Proving the ground-state spin of a C₈H₈ dication with one square as a site energy varies

The neutral parent is C₈H₈, with the SMILES [CH2]C1=CC([CH2])=C1C=C. Its eight carbons, numbered in that order, have one π orbital each, and the eight bonds are 1–2–3–4–5, 6–7–8, 2–6 and 4–6. The Hamiltonian is H = −t Σ hᵢⱼ + U Σ nᵢ↑nᵢ↓, where hᵢⱼ = Σσ (c†ᵢσ cⱼσ + h.c.) hops along a bond. Here t = 1 and U = 4, so energies are in units of t.

Let H(λ) be this Hamiltonian with the energy of atom 3 lowered by λ. E(S) is the finite model's lowest energy with six electrons and total spin S. Which spin is lowest at each point of 4 ≤ λ ≤ 6?

Lower bounds are rounded down, intervals where the spin is proved are rounded inwards, and those that contain a crossing outwards. Percentages come from the printed intervals.

Values on a grid prove nothing in between, but each E is a minimum of functions linear in λ, and so is concave. It therefore lies above the chord through any two lower bounds, between their points, and below the straight line ⟨H(λ)⟩ of any one trial state, whose slope is that state's occupation of the shifted sites, with a minus sign. The lower bounds below come from verified Cholesky factorizations (the numbers of multiplets are 1176 for S = 0 and 1512 for S = 1; 6.3 s in all), and the lines from the lowest state at each point, rounded upwards.

λ | E(0) ≥ | line above E(0) | E(1) ≥ | line above E(1) | other spins ≥
4 | −10.2888 | −4.6133 − 1.4188λ | −10.1800 | −4.244 − 1.4839λ | −9.6265
5 | −11.8218 | −3.6277 − 1.6388λ | −11.7817 | −3.2539 − 1.7055λ | −11.1512
5.5 | −12.6630 | −3.1904 − 1.7222λ | −12.6540 | −2.8655 − 1.7797λ | −11.9850
5.7 | −13.0103 | −3.0364 − 1.7497λ | −13.0124 | −2.7356 − 1.8029λ | −12.3290
6 | −13.5407 | −2.8286 − 1.7853λ | −13.5578 | −2.5651 − 1.832λ | −12.8546

The lines above E(0) from λ = 4 and 5 meet at λ ≈ 4.480, at a height of −10.9695. The nearest rival chord, under E(1), is at −10.9488 there and clears both ends too, so S = 0 on that whole interval. Between λ = 5.5 and 5.7, the chord under E(1) minus the line −3.1904 − 1.7222λ above E(0) goes from 0.0085 to −0.00546, which gives S = 0 from 5.5 up to 5.621. Between λ = 5.7 and 5.5, the chord under E(0) minus the line −2.7356 − 1.8029λ above E(1) goes from 0.00183 to −0.01145, which gives S = 1 from 5.7 down to 5.673. The points were chosen one at a time, each near the middle of a long stretch that was still open. Using every interval's chords and the lines from its two ends, they decide this much:

point added | proved | share of the range left open
4 and 6 | S = 0 on (4, 4.4); S = 1 on (5.93, 6) | 77%
5 | S = 0 on (4, 5.29); S = 1 on (5.86, 6) | 29%
5.5 | S = 0 on (4, 5.59); S = 1 on (5.79, 6) | 10%
5.7 | S = 0 on (4, 5.635); S = 1 on (5.673, 6) | 1.9%

The singlet and the triplet cross somewhere in 5.635 ≤ λ ≤ 5.673. At λ = 5.7 their lines' slopes are −1.7497 and −1.8029, so raising λ favours the triplet.